Barta's bound for the Heisenberg model on a 12-site fragment of the honeycomb lattice

For 12 spins 1/2, H = Σ Sᵢ·Sⱼ over 12 bonds: 1–3, 2–4, 3–5, 4–5, 5–6, 6–7, 6–9, 7–10, 8–9, 9–11, 10–12, 11–12. Bound the lowest energy E with total Sᶻ = 0, and the step from E to the lowest energy with Sᶻ = 1.

Bounds are rounded outwards (lower ones down, upper ones up) unless marked “about”. Errors and the step's range come from the printed bounds.

Rotating the sublattice {1,2,5,7,9,12} by π about z (Marshall) makes every exchange element −1/2, so E ≥ min Hψ/ψ for any ψ > 0 on the 924 configurations with 6 spins down. By Lieb–Mattis the ground state has spin (6 − 6)/2 = 0, so E is its energy. If a counts antiparallel bonds, ψ = 1 has Hψ/ψ = 3 − a. As a is at most 12 and averages 12×2×6×6/(12×11) = 72/11, −9 ≤ E ≤ −3.545.

Take ψ = tᵃ with t = 1.35. Exchanging an antiparallel bond's spins adds −½t^(the change in a) to the diagonal energy. The worst configuration at each a:
a | configurations | down spins of the worst | Hψ/ψ
12 | 2 | {3,4,6,8,10,11} | −3 − ½(2t⁻¹ + 4t⁻² + 4t⁻³ + 2t⁻⁴) ≥ −5.953
11 | 4 | {2,3,6,8,10,11} | −2.5 − ½(t + 2t⁻¹ + 5t⁻² + 2t⁻³ + t⁻⁴) ≥ −5.845
10 | 26 | {3,4,6,9,10,11} | −2 − ½(t² + 1 + 3t⁻¹ + 3t⁻² + 2t⁻³) ≥ −5.752
9 | 84 | {3,4,7,8,10,11} | −1.5 − ½(t³ + 2 + 5t⁻¹ + t⁻²) ≥ −5.857
8 | 148 | {3,4,5,8,10,11} | −1 − ½(t⁴ + 2t + 2 + t⁻¹ + 2t⁻²) ≥ −5.930
7 | 208 | {2,3,6,7,9,11} | −0.5 − ½(4t² + t + 2t⁻¹) ≥ −5.561
6 | 194 | {1,2,6,7,9,11} | −½(t⁴ + 3t² + 2t) ≥ −5.745
5 | 156 | {1,2,6,7,8,9} | 0.5 − ½(t⁴ + t³ + t² + 2t) ≥ −4.653
4 | 78 | {1,6…10} | 1 − ½(t⁴ + t³ + t² + t) ≥ −3.478
3 | 20 | {1,3,5,6,7,10} | 1.5 − ½(t⁴ + t³ + t²) ≥ −2.303
2 | 4 | {1…5,8} | 2 − ½(t⁴ + t²) ≥ −0.573
So E ≥ −5.953. Raising t worsens the row a = 8, and lowering it a = 12. Numerically, those values of a hold 16% and 14% of the true state's weight.

For comparison, H is the sum of the stars of 1, 2 and 3 bonds around {1,2,5,7,9,12}, with the minima −(1 + 2)/4, −(2 + 2)/4 and −(3 + 2)/4, so E ≥ −2×0.75 − 2×1 − 2×1.25 = −6.

The eigenvector certifies −5.29097 ≤ E ≤ −5.29096. Barta's and Rayleigh's bounds, each optimized, with parameters counted after symmetry and errors relative to that upper end:
  tᵃ (1 parameter): −5.941 (12%) and −4.990 (5.7%)
  a factor per bond (10 parameters): −5.657 (6.9%) and −5.190 (1.9%)
  + pairs at distance 2 (23 parameters, 0.1 s): −5.536 (4.6%) and −5.244 (0.89%)
  + all pairs (38 parameters, 0.2 s): −5.411 (2.3%) and −5.280 (0.21%)
Rayleigh's best t is about 1.656, and at its unrounded value Barta's bound is about −9.5.

With 5 spins down, such functions give [−5.17, −5.0243]. So by them alone the singlet–triplet gap lies between −5.17 + 5.28 = 0.11 and −5.0243 + 5.411 = 0.3867. That sector's eigenvector certifies [−5.03166, −5.03165], and the two eigenvectors narrow the difference to [0.2593, 0.25932].